How much charge puts ClH¹⁷⁺'s 3dδ level at −19.53125?

An electron in ℝ³ has H = −½Δ − λ(17/r_A + 1/r_B) in atomic units, with A and B fixed 0.8 apart. 3dδ is the lowest level with axial angular momentum 2. We enclose the coupling λ at which its energy is −19.53125.

Bounds are rounded outwards (lower ones down, upper ones up), and the denominator ⟨P·WP⟩ is rounded down. Gaps come from the printed bounds.

Put ξ = (r_A+r_B)/0.8, η = (r_B−r_A)/0.8 and ψ = (x+iy)²e^(−2.5ξ)P(ξ,η), with AB along z. Times 2r_Ar_B, the equation becomes LP = λWP, with W = 14.4ξ + 12.8η ≥ 1.6 and
LP = −(ξ²−1)(P_ξξ − 5P_ξ) − 6ξ(P_ξ − 2.5P) − (1−η²)(P_ηη − 6.25P) + 6ηP_η.
L is symmetric for the weight [(ξ²−1)(1−η²)]²e^(−5ξ), under which ξ and η are independent, with ⟨ξ⟩ = 73/43, ⟨ξ²⟩ = 653/215, ⟨η²⟩ = 1/7, ⟨η⁴⟩ = 1/21, ⟨η⁶⟩ = 5/231, ⟨η⁸⟩ = 5/429, ⟨η¹⁰⟩ = 1/143 and ⟨η¹²⟩ = 1/221.

λ is the lowest eigenvalue of this problem, and Temple's bound needs a floor ρ under the second. The values of 1/λ are the eigenvalues of the attraction relative to −½Δ + 19.53125. For one charge Z they are (4/25)Z times 1/3 (once), 1/4, 1/5, …, from hydrogen's levels at m = 2. By Weyl's inequality, the sum's second is at most A's second plus B's first. So 1/λ₂ ≤ (68/25)(1/4) + (4/25)(1/3), and ρ = 15/11 will do. Adding the two top ones already gives λ ≥ 25/24.

L acts as
L(1) = 6.25 + 15ξ − 6.25η²,
L(η) = 12.25η + 15ξη − 6.25η³,
L(η²) = −2 + 20.25η² + 15ξη² − 6.25η⁴,
L(η³) = −6η + 30.25η³ + 15ξη³ − 6.25η⁵,
L(η⁴) = −12η² + 42.25η⁴ + 15ξη⁴ − 6.25η⁶,
so P = 3 + 7η + 9η² + 7η³ + 2η⁴ has LP = 0.75 + 45ξ + 43.75η + 105ξη + 139.5η² + 135ξη² + 168η³ + 105ξη³ + 28.25η⁴ + 30ξη⁴ − 43.75η⁵ − 12.5η⁶ and WP = 43.2ξ + 38.4η + 100.8ξη + 89.6η² + 129.6ξη² + 115.2η³ + 100.8ξη³ + 89.6η⁴ + 28.8ξη⁴ + 25.6η⁵.
Then ⟨P·LP⟩/⟨P·WP⟩ ≈ 1149.92/1074.23, the mean, is between 1.0704 and 1.0705, so λ ≤ 1.0705. The residual f = LP − 1.07WP is
0.75 − 1.224ξ + 2.662η − 2.856ξη + 43.628η² − 3.672ξη² + 44.736η³ − 2.856ξη³ − 67.622η⁴ − 0.816ξη⁴ − 71.142η⁵ − 12.5η⁶.
Averaged over η, f² is about 29.39 − 20.01ξ + 5.776ξ², and its exact coefficients give ⟨f²⟩ ≤ 13.0. The variance is at most ⟨f²/W⟩/⟨P·WP⟩, and W ≥ 1.6 puts that under 13.0/(1.6×1074.23) ≤ 0.00757. Temple's bound, mean − variance/(ρ − mean), is λ ≥ 1.0704 − 0.00757/(15/11 − 1.0705) ≥ 1.044.

Goerisch's device recovers what W ≥ 1.6 wastes: for any polynomial w, ⟨f²/W⟩ ≤ 2⟨fw⟩ − ⟨Ww²⟩ + ⟨(f−Ww)²⟩/1.6. From 8.13 at w = 0, the best w of degrees (0,1) in ξ and η gives 8.03 (λ ≥ 1.0448), (1,2) gives 6.94 (λ ≥ 1.0483), (1,4) gives 0.648 (λ ≥ 1.0683), (2,6) gives 0.451 (λ ≥ 1.0689) and (4,8) gives 0.444 (λ ≥ 1.0689).

At w = 0, dropping any term but the 3 from 3 + 7η + 9η² + 7η³ + 2η⁴ leaves only λ ≤ 1.18 without 7η, only λ ≤ 1.14 without 9η², [0.16, 1.09] without 7η³ and [0.973, 1.072] without 2η⁴.

Lehmann's method maximizes Temple's bound over all P of given degrees in ξ and η, still with ρ = 15/11. The small w has the same degrees as P, and the large w, which the gap refers to, one more in ξ and two more in η. Each row raises whichever degree turns out to help more.
degrees | λ ≥ (small w) | λ ≥ (large w) | λ ≤ | gap/λ | time
(0,0) | none | 0.394 | 1.261 | 81% | 2 ms
(0,1) | 0.520 | 1.025 | 1.118 | 8.7% | 3 ms
(0,2) | 0.994 | 1.060 | 1.079 | 1.8% | 5 ms
(0,3) | 1.0538 | 1.0674 | 1.0710 | 0.34% | 20 ms
(0,4) | 1.06598 | 1.06939 | 1.07004 | 0.061% | 20 ms
(0,5) | 1.06807 | 1.06975 | 1.06997 | 0.021% | 10 ms
(1,5) | 1.069716 | 1.069861 | 1.069903 | 0.0039% | 40 ms
(1,6) | 1.069818 | 1.069887 | 1.069900 | 0.0012% | 50 ms
(2,6) | 1.0698856 | 1.0698954 | 1.0698979 | 0.00023% | 0.2 s

By scaling, charges 17 and 1 at the distance 0.8λ have the energy (−19.53125)/λ². By the virial theorem, distance times energy falls as they part, so ClH¹⁷⁺ at 0.8 has 3dδ above (−19.53125)/1.069895 ≥ −18.26.